What an optimal T2′ certificate looks like

Example 1: the sulfonium ion with its S–H2, S–H3 and S–H4 bonds stretched to 2.10 Å, in 6-31G*

The sulfonium ion (H₃S⁺, SMILES [SH3+]), with its S–H2, S–H3 and S–H4 bonds stretched from 1.36 to 2.10 Å. Its nuclei are fixed at these points, in Å:
S 0 0.179 0
H2 −0.885 −0.952 −1.532
H3 1.769 −0.952 0
H4 −0.885 −0.952 1.532
We keep 8 electrons in 19 localized RHF/6-31G* orbitals, and freeze 10 core electrons. Filled in Hartree–Fock: 1 = s(S), 2 = σ(S–H2), 3 = σ(S–H3), 4 = σ(S–H4). Empty: 5 = σ*(S–H2), 6 = σ*(S–H3), 7 = σ*(S–H4). Outer (empty, and beyond the valence shells): 8–16 = s, px, py, pz, dxy, dyz, dz², dxz, dx²−y² on S; 17 = s on H2; 18 = s on H3; 19 = s on H4.

H is the Hamiltonian in these orbitals, defined by its integrals rounded to doubles, and E₀ is its lowest singlet energy, in this finite basis and not the continuum. Energies are in millihartree, measured from the Hartree–Fock energy, rounded to −398.62514 hartree. Hartree–Fock means the solution that our iterations reach, which need not be the lowest. Bounds are proved, rounding errors included, and other numbers are only computed. The bounds are rounded outwards, and the windows between them come from the printed numbers. A solve can stop short of its optimum, usually by under 0.1 millihartree, so two solves of the same program can differ slightly.

A lower bound L comes from a semidefinite program that writes H − L as a sum of squares, plus terms that vanish at this electron number and spin. The P, Q and G conditions supply the squares O†O in which O is a sum of terms a_p a_q (P), of terms a†_p a†_q (Q), or of terms a†_p a_q and a constant (G). The T2′ condition supplies (C + u)†(C + u) + (C + v)(C + v)†, whose three-body parts cancel. Here C is a sum of cubic terms a†_p a_q a_r, and u and v are sums of single annihilators. We use the doublet part of T2′, in which C has spin ½ and is a sum of terms E_pq a_r, where E_pq = a†_p↑ a_q↑ + a†_p↓ a_q↓. The dual program minimizes the energy over one- and two-electron density matrices that give the vanishing terms a zero mean and no allowed square a negative one. No real state need have these relaxed density matrices. A square's mean is a quadratic form in its coefficients, so each condition says that this form's matrix has no negative eigenvalue. To write it, we normal-order the terms with respect to Hartree–Fock, and count distinct products of spin-orbital operators as orthonormal.

An upper bound comes from a trial state, for which we try two or more choices of orbitals and starting point, suggested by a rough solve with T2′, and keep the most promising. Apart from the bound, we compute the state's second-order perturbation correction, from a random sample of its terms if there are too many to sum. After the rough solve, each solve starts near the trial state's density matrices or from an earlier solution, so a relaxed value that hardly affects the lower bound can stay too close to the trial state's.

A selected-CI trial state of about 1 million determinants in localized orbitals gives E₀ ≤ −234.9, and second-order perturbation theory would lower its energy by 0.06. P, Q and G give E₀ ≥ −283.9, so the window between the bounds is 49.0 wide. Adding T2′ gives E₀ ≥ −237.7, a window of 2.8.

Where the energy is. The pair energy of two occupied orbitals is the mean of the terms of H that move an electron from each into the empty orbitals.
pair (a selection) | in the trial state | relaxed, with P, Q and G | relaxed, with T2′ too
1,1: s(S), s(S) | −15.7 | −25.2 | −16.1
1,2: s(S), σ(S–H2) | −13.2 | −16.6 | −13.4
2,2: σ(S–H2), σ(S–H2) | −39.6 | −44.6 | −39.7
2,4: σ(S–H2), σ(S–H4) | −11.1 | −14.4 | −11.4

Where the slack is. The certificate isn't unique, since a conserved quantity such as N̂ times an annihilator can be moved between C and u and v. We move all of those out of C, which makes its coefficients traceless. A block's weight is the sum of its squared coefficients, its rank counts its orthogonal squares that weigh over 1 millihartree, and its slack is the mean of its squares in the trial state. The slacks add up to the window, apart from rounding. A spin multiplet of squares counts once in the rank, and in full in the weight. With T2′, the ranks can depend on how many squares our solver starts with, and need not be what the optimum requires. With P, Q and G alone:
block | rank | weight | slack
singlet P | 127 | 17000 | 10.01
triplet P | 90 | 24000 | 6.75
singlet Q | 7 | 180 | 1.12
triplet Q | 0 | under 1 | 0.00
singlet G | 62 | 15000 | 22.03
triplet G | 39 | 9100 | 8.94
With T2′:
block | rank | weight | slack
singlet P | 52 | 5800 | 0.11
triplet P | 28 | 4600 | 0.02
singlet Q | 1 | 85 | 0.06
triplet Q | 0 | under 1 | 0.00
singlet G | 11 | 1600 | 0.43
triplet G | 6 | 150 | 0.00
T2′ | 23 | 23000 | 2.09

Dressed annihilators. The Hartree–Fock state is annihilated by a_s if s is empty and by a†_s if s is filled. So call a_s the leading term of s, in u if s is empty and in v if it is filled. Let Z be the Gram matrix of the T2′ squares' coefficients, shared equally between the two spins, and let W be its block on the leading terms. Column s of Z W⁻¹ defines a square τ_s with the coefficient 1 on the leading term of s and 0 on the other leading terms. With no repulsion, W could be f − μ on the empty orbitals and μ − f on the filled ones, for the Fock matrix f and a Fermi level μ. The table compares them, for the valence orbitals and one outer orbital of each type. It then gives, in thousandths, the trial state's mean of the leading term's square alone (n_s or 1 − n_s, for one spin), its mean of τ_s, and the mean of τ_s at the relaxed density matrices of P, Q and G, where a negative value is a violation. We start the solver with each W_ss near |f_ss − μ|. We stop it once the bound has settled, so a W_ss that hardly affects the bound can still be well off its optimal value.
orbital (a selection) | f_ss | W_ss | leading term alone | τ_s | τ_s, relaxed
1 s(S) | −1063 | 354 | 29.6 | 0.59 | −15.4
2 σ(S–H2) | −720 | 132 | 92.8 | 1.09 | −13.2
3 σ(S–H3) | −720 | 132 | 92.8 | 1.09 | −13.2
4 σ(S–H4) | −720 | 132 | 92.8 | 1.09 | −13.2
5 σ*(S–H2) | −210 | 68 | 89.6 | 1.31 | −12.7
6 σ*(S–H3) | −210 | 68 | 89.5 | 1.31 | −12.7
7 σ*(S–H4) | −210 | 68 | 89.6 | 1.30 | −12.7
8 outer s(S) | 331 | 544 | 2.7 | 0.04 | −0.2
9 outer px(S) | 336 | 550 | 3.8 | 0.06 | −0.4
12 outer dxy(S) | 762 | 894 | 4.8 | 0.07 | −2.6
17 outer s(H2) | 751 | 839 | 0.6 | 0.01 | 0.0

Off the diagonal:
orbitals (a selection) | f_st | W_st
1,3 (occupied) | −117 | 89
2,4 (occupied) | −31 | 21
6,18 (empty) | 163 | 94
8,10 (empty) | −69 | −53
9,12 (empty) | −58 | −40
11,15 (empty) | −44 | −28

Double excitations. If the state has the amplitude t on the excitation i↑ j↓ → a↑ b↓, then to first order τ_a needs the term −t E_bj a_i and τ_i the term t E_jb a_a, in order to vanish on it. First-order perturbation theory with the diagonal of f gives t = −(ai|bj)/Δ, where Δ = f_aa + f_bb − f_ii − f_jj. The trial state's counterpart is ⟨a†_a↑ a†_b↓ a_j↓ a_i↑⟩.
i,j → a,b (a selection) | (ai|bj) | Δ | first-order t | trial state | coefficient in τ_a | in τ_i
1,1 → 6,6: s(S), s(S) → σ*(S–H3), σ*(S–H3) | 38 | 1706 | −0.022 | −0.021 | 0.010 | −0.036
1,1 → 13,13: s(S), s(S) → outer dyz(S), outer dyz(S) | 64 | 3650 | −0.018 | −0.023 | 0.021 | −0.018
1,1 → 14,14: s(S), s(S) → outer dz²(S), outer dz²(S) | 57 | 3630 | −0.016 | −0.020 | 0.018 | −0.017
1,1 → 16,16: s(S), s(S) → outer dx²−y²(S), outer dx²−y²(S) | 63 | 3624 | −0.017 | −0.022 | 0.021 | −0.017
1,2 → 5,13: s(S), σ(S–H2) → σ*(S–H2), outer dyz(S) | 25 | 2335 | −0.011 | −0.018 | 0.024 | −0.014
1,2 → 5,15: s(S), σ(S–H2) → σ*(S–H2), outer dxz(S) | 21 | 2326 | −0.009 | −0.015 | 0.019 | −0.012
1,2 → 6,16: s(S), σ(S–H2) → σ*(S–H3), outer dx²−y²(S) | −22 | 2322 | 0.009 | 0.011 | −0.013 | 0.013
1,2 → 7,14: s(S), σ(S–H2) → σ*(S–H4), outer dz²(S) | −31 | 2325 | 0.013 | 0.016 | −0.018 | 0.017
1,3 → 6,6: s(S), σ(S–H3) → σ*(S–H3), σ*(S–H3) | −9 | 1363 | 0.007 | 0.042 | −0.035 | 0.041
1,3 → 6,12: s(S), σ(S–H3) → σ*(S–H3), outer dxy(S) | −29 | 2335 | 0.012 | 0.021 | −0.027 | 0.017
1,3 → 7,15: s(S), σ(S–H3) → σ*(S–H4), outer dxz(S) | 22 | 2326 | −0.009 | −0.011 | 0.013 | −0.013
1,4 → 6,15: s(S), σ(S–H4) → σ*(S–H3), outer dxz(S) | 22 | 2326 | −0.009 | −0.011 | 0.013 | −0.012
2,2 → 5,5: σ(S–H2), σ(S–H2) → σ*(S–H2), σ*(S–H2) | 143 | 1020 | −0.140 | −0.247 | 0.154 | −0.190
2,2 → 5,11: σ(S–H2), σ(S–H2) → σ*(S–H2), outer pz(S) | 18 | 1566 | −0.011 | −0.017 | 0.082 | −0.015
2,4 → 5,7: σ(S–H2), σ(S–H4) → σ*(S–H2), σ*(S–H4) | 34 | 1020 | −0.033 | −0.037 | 0.020 | −0.027
3,1 → 6,8: σ(S–H3), s(S) → σ*(S–H3), outer s(S) | −30 | 1904 | 0.016 | 0.012 | −0.007 | 0.010
3,3 → 6,9: σ(S–H3), σ(S–H3) → σ*(S–H3), outer px(S) | −20 | 1566 | 0.013 | 0.020 | −0.093 | 0.017
3,3 → 6,10: σ(S–H3), σ(S–H3) → σ*(S–H3), outer py(S) | 16 | 1573 | −0.010 | −0.016 | 0.064 | −0.013
3,3 → 12,12: σ(S–H3), σ(S–H3) → outer dxy(S), outer dxy(S) | 49 | 2964 | −0.017 | −0.013 | 0.017 | −0.007
3,3 → 16,16: σ(S–H3), σ(S–H3) → outer dx²−y²(S), outer dx²−y²(S) | 50 | 2938 | −0.017 | −0.013 | 0.016 | −0.006
4,2 → 5,7: σ(S–H4), σ(S–H2) → σ*(S–H2), σ*(S–H4) | 7 | 1020 | −0.007 | −0.041 | 0.017 | −0.027
4,4 → 13,13: σ(S–H4), σ(S–H4) → outer dyz(S), outer dyz(S) | 42 | 2964 | −0.014 | −0.011 | 0.014 | −0.005
4,4 → 14,14: σ(S–H4), σ(S–H4) → outer dz²(S), outer dz²(S) | 44 | 2944 | −0.015 | −0.011 | 0.014 | −0.006

Other terms. These are the largest coefficients of E_pq a_r in some of the τ_s. Before each we give the integral (sr|pq), to which its product with a†_s contributes.

τ_1, led by s(S):
p,q,r | (sr|pq) | coefficient
19,19,7: outer s(H4), outer s(H4), σ*(S–H4) | 32 | −0.16
18,18,6: outer s(H3), outer s(H3), σ*(S–H3) | 32 | −0.16
17,17,5: outer s(H2), outer s(H2), σ*(S–H2) | 32 | −0.15
19,7,19: outer s(H4), σ*(S–H4), outer s(H4) | 4 | −0.10
17,5,17: outer s(H2), σ*(S–H2), outer s(H2) | 4 | −0.10
18,6,18: outer s(H3), σ*(S–H3), outer s(H3) | 4 | −0.10
8,10,1: outer s(S), outer py(S), s(S) | 40 | −0.09
9,12,1: outer px(S), outer dxy(S), s(S) | −27 | 0.08

τ_15, led by outer dxz(S):
p,q,r | (sr|pq) | coefficient
5,2,15: σ*(S–H2), σ(S–H2), outer dxz(S) | 125 | 0.02
7,4,15: σ*(S–H4), σ(S–H4), outer dxz(S) | 125 | 0.02
6,3,15: σ*(S–H3), σ(S–H3), outer dxz(S) | 126 | 0.02
11,8,3: outer pz(S), outer s(S), σ(S–H3) | 28 | 0.02
14,11,3: outer dz²(S), outer pz(S), σ(S–H3) | −18 | −0.02
9,8,4: outer px(S), outer s(S), σ(S–H4) | 23 | 0.02
9,8,2: outer px(S), outer s(S), σ(S–H2) | −23 | −0.02
15,1,16: outer dxz(S), s(S), outer dx²−y²(S) | 33 | 0.02

τ_16, led by outer dx²−y²(S):
p,q,r | (sr|pq) | coefficient
6,3,16: σ*(S–H3), σ(S–H3), outer dx²−y²(S) | 130 | 0.02
9,8,3: outer px(S), outer s(S), σ(S–H3) | 26 | 0.02
12,10,3: outer dxy(S), outer py(S), σ(S–H3) | −15 | −0.02
16,1,1: outer dx²−y²(S), s(S), s(S) | 63 | 0.02
14,1,16: outer dz²(S), s(S), outer dx²−y²(S) | −39 | −0.02
16,1,14: outer dx²−y²(S), s(S), outer dz²(S) | −39 | −0.02
5,2,16: σ*(S–H2), σ(S–H2), outer dx²−y²(S) | 123 | 0.02
7,4,16: σ*(S–H4), σ(S–H4), outer dx²−y²(S) | 123 | 0.02

How the squares rebuild H. The term a†_s↑ a†_p↓ a_q↓ a_r↑ has the coefficient (sr|pq) in H. The T2′ squares supply it through products of a cubic term with a single operator from u or v, which can carry any of the four indices, and through products of two cubic terms. Up to rounding, the parts in each row add up to the integral.
integral (a selection) | value | single s | single r | single p | single q | two cubic terms | P | Q and G
(1,2|1,2) | 49 | 14 | −2 | 14 | −2 | −3 | 2 | 25
(1,2|1,5) | 42 | 19 | −1 | 17 | 1 | 1 | 1 | 4
(1,3|8,9) | 34 | 21 | 2 | 2 | 2 | 3 | 1 | 3
(1,4|2,14) | −35 | −8 | 0 | −1 | −20 | −2 | 0 | −5
(1,13|1,13) | 64 | 7 | 19 | 7 | 19 | 0 | 10 | 3
(2,5|2,5) | 143 | 23 | 13 | 23 | 13 | 17 | 44 | 8
(2,5|17,5) | −81 | −6 | −5 | −10 | −7 | 11 | −70 | 6
(3,18|6,18) | −66 | −2 | −35 | 0 | −30 | −2 | 3 | 0
(7,19|7,19) | 120 | 2 | 52 | 2 | 52 | −2 | 16 | −1
(8,10|8,10) | 51 | 2 | 2 | 2 | 2 | 10 | 30 | 3

Example 2: the sulfonium ion with its S–H2, S–H3 and S–H4 bonds stretched to 1.80 Å, in cc-pVDZ

The definitions and methods carry over from above, with every symbol now referring to this example.

The sulfonium ion (H₃S⁺, SMILES [SH3+]), with its S–H2, S–H3 and S–H4 bonds stretched from 1.36 to 1.80 Å. Its nuclei are fixed at these points, in Å:
S 0 0.153 0
H2 −0.758 −0.816 −1.313
H3 1.517 −0.816 0
H4 −0.758 −0.816 1.313
We keep 8 electrons in 28 delocalized RHF/cc-pVDZ orbitals, and freeze 10 core electrons. They are named by their main parts. Filled in Hartree–Fock: 1 = s(S) + σ(S–H2) + σ(S–H3) + σ(S–H4), 2 = σ(S–H2) − σ(S–H4), 3 = σ(S–H2) − σ(S–H3) + σ(S–H4), 4 = s(S) − σ(S–H2) − σ(S–H3) − σ(S–H4). Empty: 5 = σ*(S–H3), 6 = σ*(S–H2) − σ*(S–H4), 7 = σ*(S–H2) + σ*(S–H3) + σ*(S–H4). Outer (empty, and beyond the valence shells): 8–16 = s, px, py, pz, dxy, dyz, dz², dxz, dx²−y² on S; 17–20 = s, px, py, pz on H2; 21–24 = s, px, py, pz on H3; 25–28 = s, px, py, pz on H4.

Energies are in millihartree, measured from the Hartree–Fock energy, rounded to −398.81221 hartree.

A selected-CI trial state of about 500,000 determinants in natural orbitals gives E₀ ≤ −207.6, and second-order perturbation theory would lower its energy by 0.67. P, Q and G give E₀ ≥ −253.6, so the window between the bounds is 46.0 wide. Adding T2′ gives E₀ ≥ −210.1, a window of 2.5.

Where the energy is.
pair (a selection) | in the trial state | relaxed, with P, Q and G | relaxed, with T2′ too
1,1 | −9.8 | −17.6 | −10.1
1,2 | −14.3 | −19.7 | −14.6
1,4 | −15.2 | −20.6 | −15.6
2,2 | −22.8 | −26.7 | −23.1
2,3 | −21.9 | −25.2 | −22.2
2,4 | −27.0 | −29.8 | −27.3
3,4 | −27.1 | −29.9 | −27.4
4,4 | −18.5 | −22.2 | −18.7

Where the slack is. With P, Q and G alone:
block | rank | weight | slack
singlet P | 308 | 47000 | 9.54
triplet P | 251 | 92000 | 7.25
singlet Q | 4 | 290 | 1.48
triplet Q | 0 | under 1 | 0.00
singlet G | 95 | 32000 | 19.90
triplet G | 70 | 19000 | 7.68
With T2′:
block | rank | weight | slack
singlet P | 150 | 23000 | 0.08
triplet P | 130 | 28000 | 0.02
singlet Q | 1 | 39 | 0.02
triplet Q | 0 | under 1 | 0.00
singlet G | 14 | 2000 | 0.28
triplet G | 9 | 240 | 0.00
T2′ | 32 | 49000 | 1.94

Dressed annihilators.
orbital (a selection) | f_ss | W_ss | leading term alone | τ_s | τ_s, relaxed
1 | −1212 | 549 | 17.3 | 0.27 | −14.0
2 | −757 | 198 | 50.4 | 0.51 | −11.1
3 | −757 | 198 | 50.5 | 0.51 | −11.1
4 | −722 | 157 | 49.2 | 0.63 | −3.6
5 | −135 | 81 | 42.9 | 0.51 | −6.3
6 | −135 | 81 | 43.0 | 0.51 | −6.3
7 | −135 | 77 | 38.2 | 0.55 | −5.3
8 | 699 | 851 | 2.0 | 0.02 | −0.3
9 | 504 | 680 | 2.3 | 0.03 | −0.2
12 | 670 | 793 | 5.5 | 0.08 | −2.3
17 | 373 | 529 | 0.6 | 0.02 | 0.0
18 | 1287 | 1354 | 0.4 | 0.01 | −0.1

Off the diagonal:
orbitals (a selection) | f_st | W_st
12,22 (empty) | −249 | −219
16,23 (empty) | −184 | −153
13,28 (empty) | −160 | −142
12,20 (empty) | −155 | −133

Double excitations.
i,j → a,b (a selection) | (ai|bj) | Δ | first-order t | trial state | coefficient in τ_a | in τ_i
2,2 → 5,7 | −20 | 1244 | 0.016 | 0.025 | −0.025 | 0.023
2,2 → 6,6 | 95 | 1244 | −0.076 | −0.116 | 0.113 | −0.105
2,2 → 7,7 | 51 | 1244 | −0.041 | −0.059 | 0.063 | −0.058
2,3 → 5,6 | −20 | 1244 | 0.016 | 0.036 | −0.032 | 0.031
2,3 → 6,7 | 32 | 1244 | −0.026 | −0.038 | 0.039 | −0.035
2,3 → 7,6 | 28 | 1244 | −0.023 | −0.037 | 0.039 | −0.034
2,4 → 6,7 | −51 | 1209 | 0.042 | 0.063 | −0.060 | 0.053
2,4 → 7,6 | −34 | 1209 | 0.028 | 0.058 | −0.056 | 0.047
3,2 → 5,6 | −41 | 1244 | 0.033 | 0.041 | −0.043 | 0.036
3,3 → 5,5 | 102 | 1244 | −0.082 | −0.124 | 0.122 | −0.113
3,3 → 6,6 | 26 | 1244 | −0.021 | −0.027 | 0.026 | −0.027
3,3 → 7,7 | 37 | 1244 | −0.030 | −0.042 | 0.044 | −0.041
3,4 → 5,5 | 34 | 1209 | −0.028 | −0.048 | 0.046 | −0.041
4,1 → 7,7 | −29 | 1664 | 0.017 | 0.029 | −0.025 | 0.026
4,3 → 5,7 | 26 | 1209 | −0.022 | −0.046 | 0.038 | −0.039
4,3 → 6,6 | −21 | 1209 | 0.017 | 0.031 | −0.031 | 0.029
4,3 → 7,5 | 42 | 1209 | −0.035 | −0.051 | 0.056 | −0.045
4,4 → 5,5 | 39 | 1174 | −0.033 | −0.052 | 0.049 | −0.055
4,4 → 6,6 | 38 | 1174 | −0.032 | −0.052 | 0.048 | −0.055
4,4 → 7,7 | 48 | 1174 | −0.041 | −0.066 | 0.065 | −0.058

Other terms.

τ_7:
p,q,r | (sr|pq) | coefficient
1,4,1 | −24 | −0.10
10,7,7 | 39 | 0.09
28,28,2 | 98 | 0.09
20,20,2 | −98 | −0.09
4,4,4 | −58 | −0.08
16,4,10 | 12 | 0.08
18,18,2 | −101 | −0.08
22,5,22 | 35 | 0.08

τ_13:
p,q,r | (sr|pq) | coefficient
11,8,4 | 40 | 0.04
1,2,4 | −52 | −0.04
1,4,2 | −47 | −0.04
2,1,4 | −52 | −0.03
10,8,2 | −34 | −0.03
4,1,2 | −47 | −0.03
13,4,4 | 61 | 0.03
8,11,4 | 40 | 0.02

τ_16:
p,q,r | (sr|pq) | coefficient
1,4,4 | −59 | −0.04
10,8,4 | −44 | −0.04
4,1,4 | −59 | −0.04
1,3,3 | 51 | 0.04
9,8,3 | −37 | −0.03
3,1,3 | 51 | 0.03
16,4,4 | 63 | 0.03
4,4,4 | −22 | −0.03

How the squares rebuild H.
integral (a selection) | value | single s | single r | single p | single q | two cubic terms | P | Q and G
(1,2|1,2) | 83 | 28 | 2 | 28 | 2 | 7 | 1 | 14
(1,4|1,4) | 88 | 32 | 1 | 32 | 1 | 6 | 1 | 14
(1,4|8,10) | 60 | 30 | 7 | 2 | 5 | 13 | 1 | 3
(1,4|16,4) | −59 | −2 | −6 | −27 | −4 | −9 | 0 | −10
(2,6|2,6) | 95 | 21 | 10 | 21 | 10 | 13 | 13 | 8
(3,5|3,5) | 102 | 23 | 10 | 23 | 10 | 13 | 15 | 8
(5,22|5,22) | 71 | 1 | 26 | 1 | 26 | −3 | 22 | −1
(6,7|6,7) | 102 | 5 | 6 | 5 | 6 | 21 | 59 | 2

Example 3: thionitrous acid with its N–S–H angle at 180°, in 6-31G

The definitions and methods carry over from above, with every symbol now referring to this example.

Thionitrous acid (HNOS, SMILES SN=O), with its N–S–H angle set to 180°. Its nuclei are fixed at these points, in Å:
S −0.647 −0.677 0
N 0.136 0.808 0
O 1.333 0.879 0
H −1.272 −1.862 0
We keep 18 electrons in 26 localized RHF/6-31G orbitals, and freeze 14 core electrons. Filled in Hartree–Fock: 1 = pz(S), 2 = p(S), 3 = σ(N–S–H), 4 = σ(S–H), 5 = sp(N), 6 = σ(N–O), 7 = πz(N–O), 8 = s(O), 9 = p(O). Empty: 10 = σ*(S–N), 11 = πz*(S–N–O), 12 = σ*(S–H), 13 = σ*(N–O). Outer (empty, and beyond the valence shells): 14–17 = s, px, py, pz on S; 18–21 = s, px, py, pz on N; 22–25 = s, px, py, pz on O; 26 = s on H.

Energies are in millihartree, measured from the Hartree–Fock energy, rounded to −527.05232 hartree.

A selected-CI trial state of about 1 million determinants in localized orbitals gives E₀ ≤ −357.7, and second-order perturbation theory would lower its energy by 6.2. P, Q and G give E₀ ≥ −475.5, so the window between the bounds is 117.8 wide. Adding T2′ gives E₀ ≥ −370.1, a window of 12.4.

Where the energy is.
pair (a selection) | in the trial state | relaxed, with P, Q and G | relaxed, with T2′ too
1,3: pz(S), σ(N–S–H) | −14.7 | −19.1 | −15.1
3,3: σ(N–S–H), σ(N–S–H) | −14.5 | −17.9 | −14.5
5,5: sp(N), sp(N) | −14.0 | −22.2 | −14.7
6,6: σ(N–O), σ(N–O) | −14.8 | −20.4 | −15.3
6,7: σ(N–O), πz(N–O) | −26.9 | −30.9 | −27.2
6,9: σ(N–O), p(O) | −17.3 | −20.8 | −17.8
7,7: πz(N–O), πz(N–O) | −23.7 | −27.5 | −23.4
7,9: πz(N–O), p(O) | −26.6 | −31.0 | −27.1
8,9: s(O), p(O) | −12.3 | −16.5 | −12.8

Where the slack is. With P, Q and G alone:
block | rank | weight | slack
singlet P | 145 | 8800 | 9.06
triplet P | 99 | 20000 | 9.33
singlet Q | 36 | 3500 | 13.52
triplet Q | 13 | 1400 | 4.33
singlet G | 162 | 29000 | 61.51
triplet G | 96 | 12000 | 19.92
With T2′:
block | rank | weight | slack
singlet P | 59 | 3500 | 0.12
triplet P | 32 | 1300 | 0.01
singlet Q | 11 | 1100 | 0.38
triplet Q | 0 | under 1 | 0.00
singlet G | 23 | 3200 | 1.85
triplet G | 6 | 91 | 0.00
T2′ | 27 | 36000 | 9.97

Dressed annihilators.
orbital (a selection) | f_ss | W_ss | leading term alone | τ_s | τ_s, relaxed
1 pz(S) | −421 | 87 | 57.7 | 3.81 | −28.0
2 p(S) | −409 | 53 | 9.4 | 2.69 | 5.8
3 σ(N–S–H) | −771 | 396 | 32.1 | 1.40 | −13.1
4 σ(S–H) | −982 | 565 | 9.7 | 0.53 | −9.5
5 sp(N) | −807 | 326 | 29.8 | 2.04 | −12.0
6 σ(N–O) | −1373 | 861 | 14.9 | 0.49 | −6.3
7 πz(N–O) | −657 | 260 | 36.8 | 1.53 | −17.1
8 s(O) | −1027 | 518 | 8.8 | 0.61 | −7.5
9 p(O) | −620 | 189 | 52.3 | 2.42 | −12.3
10 σ*(S–N) | 270 | 221 | 56.0 | 3.57 | −16.2
11 πz*(S–N–O) | 54 | 41 | 86.6 | 4.86 | −33.7
12 σ*(S–H) | 336 | 323 | 44.7 | 2.56 | −13.1
13 σ*(N–O) | 632 | 515 | 19.2 | 0.69 | −10.4
14 outer s(S) | 436 | 423 | 4.0 | 0.47 | −1.0
15 outer px(S) | 547 | 546 | 4.7 | 0.25 | −1.8
18 outer s(N) | 1342 | 1235 | 3.2 | 0.17 | −1.0
19 outer px(N) | 851 | 803 | 2.9 | 0.23 | −2.2
22 outer s(O) | 1651 | 1512 | 3.7 | 0.14 | −1.0
23 outer px(O) | 1194 | 1074 | 2.9 | 0.15 | −0.7
26 outer s(H) | 873 | 848 | 1.2 | 0.13 | 0.0

Off the diagonal:
orbitals (a selection) | f_st | W_st
6,8 (occupied) | −329 | 279
5,6 (occupied) | −204 | 180
3,5 (occupied) | −199 | 160
3,9 (occupied) | 109 | −84
12,26 (empty) | 282 | 227
10,12 (empty) | −241 | −193
18,20 (empty) | −199 | −184
22,23 (empty) | −181 | −189

Double excitations.
i,j → a,b (a selection) | (ai|bj) | Δ | first-order t | trial state | coefficient in τ_a | in τ_i
1,1 → 11,11: pz(S), pz(S) → πz*(S–N–O), πz*(S–N–O) | 64 | 950 | −0.067 | −0.100 | 0.070 | −0.099
1,1 → 17,17: pz(S), pz(S) → outer pz(S), outer pz(S) | 56 | 1882 | −0.030 | −0.027 | 0.037 | −0.006
1,5 → 11,12: pz(S), sp(N) → πz*(S–N–O), σ*(S–H) | −20 | 1618 | 0.012 | 0.038 | −0.022 | 0.025
1,9 → 11,12: pz(S), p(O) → πz*(S–N–O), σ*(S–H) | 15 | 1431 | −0.010 | −0.041 | 0.028 | −0.028
3,1 → 10,11: σ(N–S–H), pz(S) → σ*(S–N), πz*(S–N–O) | 64 | 1516 | −0.042 | −0.051 | 0.046 | −0.059
3,3 → 10,10: σ(N–S–H), σ(N–S–H) → σ*(S–N), σ*(S–N) | 117 | 2082 | −0.056 | −0.054 | 0.063 | −0.083
3,3 → 12,12: σ(N–S–H), σ(N–S–H) → σ*(S–H), σ*(S–H) | 84 | 2214 | −0.038 | −0.062 | 0.065 | −0.059
3,4 → 12,12: σ(N–S–H), σ(S–H) → σ*(S–H), σ*(S–H) | −50 | 2425 | 0.021 | 0.028 | −0.020 | 0.034
3,5 → 10,12: σ(N–S–H), sp(N) → σ*(S–N), σ*(S–H) | −29 | 2184 | 0.013 | 0.030 | −0.028 | 0.034
3,9 → 12,12: σ(N–S–H), p(O) → σ*(S–H), σ*(S–H) | 22 | 2063 | −0.011 | −0.030 | 0.026 | −0.017
5,5 → 10,10: sp(N), sp(N) → σ*(S–N), σ*(S–N) | 57 | 2154 | −0.026 | −0.041 | 0.057 | −0.062
5,5 → 11,11: sp(N), sp(N) → πz*(S–N–O), πz*(S–N–O) | 67 | 1722 | −0.039 | −0.047 | 0.062 | −0.083
6,6 → 13,13: σ(N–O), σ(N–O) → σ*(N–O), σ*(N–O) | 204 | 4010 | −0.051 | −0.058 | 0.054 | −0.061
7,6 → 11,13: πz(N–O), σ(N–O) → πz*(S–N–O), σ*(N–O) | −145 | 2716 | 0.053 | 0.045 | −0.047 | 0.058
7,7 → 11,11: πz(N–O), πz(N–O) → πz*(S–N–O), πz*(S–N–O) | 170 | 1422 | −0.120 | −0.107 | 0.106 | −0.155
9,1 → 10,11: p(O), pz(S) → σ*(S–N), πz*(S–N–O) | 12 | 1365 | −0.009 | −0.039 | 0.046 | −0.034
9,6 → 10,13: p(O), σ(N–O) → σ*(S–N), σ*(N–O) | 80 | 2895 | −0.028 | −0.033 | 0.033 | −0.035
9,7 → 10,11: p(O), πz(N–O) → σ*(S–N), πz*(S–N–O) | −78 | 1601 | 0.049 | 0.052 | −0.065 | 0.064
9,9 → 10,10: p(O), p(O) → σ*(S–N), σ*(S–N) | 56 | 1780 | −0.031 | −0.047 | 0.042 | −0.052
9,9 → 10,12: p(O), p(O) → σ*(S–N), σ*(S–H) | 21 | 1846 | −0.011 | −0.028 | 0.025 | −0.030
9,9 → 24,24: p(O), p(O) → outer py(O), outer py(O) | 127 | 3606 | −0.035 | −0.032 | 0.041 | −0.021

Other terms.

τ_3, led by σ(N–S–H):
p,q,r | (sr|pq) | coefficient
26,12,26: outer s(H), σ*(S–H), outer s(H) | 55 | −0.18
26,26,12: outer s(H), outer s(H), σ*(S–H) | 119 | −0.15
26,12,12: outer s(H), σ*(S–H), σ*(S–H) | 43 | −0.13
2,2,10: p(S), p(S), σ*(S–N) | 61 | −0.12
4,4,10: σ(S–H), σ(S–H), σ*(S–N) | 68 | −0.12
26,26,10: outer s(H), outer s(H), σ*(S–N) | 52 | −0.11
17,17,10: outer pz(S), outer pz(S), σ*(S–N) | 44 | −0.11
14,14,10: outer s(S), outer s(S), σ*(S–N) | 37 | −0.11

τ_5, led by sp(N):
p,q,r | (sr|pq) | coefficient
5,5,5: sp(N), sp(N), sp(N) | 809 | −0.21
19,19,5: outer px(N), outer px(N), sp(N) | 496 | −0.15
18,18,5: outer s(N), outer s(N), sp(N) | 525 | −0.14
26,26,12: outer s(H), outer s(H), σ*(S–H) | −43 | 0.13
18,20,5: outer s(N), outer py(N), sp(N) | 69 | −0.13
20,20,5: outer py(N), outer py(N), sp(N) | 513 | −0.12
26,12,26: outer s(H), σ*(S–H), outer s(H) | −13 | 0.12
8,8,5: s(O), s(O), sp(N) | 296 | 0.11

How the squares rebuild H.
integral (a selection) | value | single s | single r | single p | single q | two cubic terms | P | Q and G
(3,4|3,4) | 111 | 4 | 26 | 4 | 26 | 15 | 0 | 37
(6,13|6,13) | 204 | 47 | 31 | 47 | 31 | 4 | 0 | 44
(7,8|11,8) | 63 | 1 | 23 | 2 | 25 | 4 | 0 | 7
(7,8|22,25) | 70 | 22 | 14 | 29 | −3 | 7 | 0 | 1
(7,11|7,11) | 170 | 42 | 6 | 42 | 6 | 38 | 0 | 36
(7,11|25,11) | −70 | −7 | −1 | −34 | −1 | −8 | 0 | −20
(7,25|11,25) | 69 | 6 | 26 | 0 | 24 | −2 | 2 | 14
(8,9|8,9) | 119 | 32 | 4 | 32 | 4 | 1 | 0 | 47
(8,9|22,24) | 85 | 37 | 13 | 4 | 21 | 10 | 0 | 0
(12,26|12,26) | 98 | 3 | 0 | 3 | 0 | −8 | 100 | 0
(22,25|22,25) | 83 | −1 | 14 | −1 | 14 | 14 | 41 | 1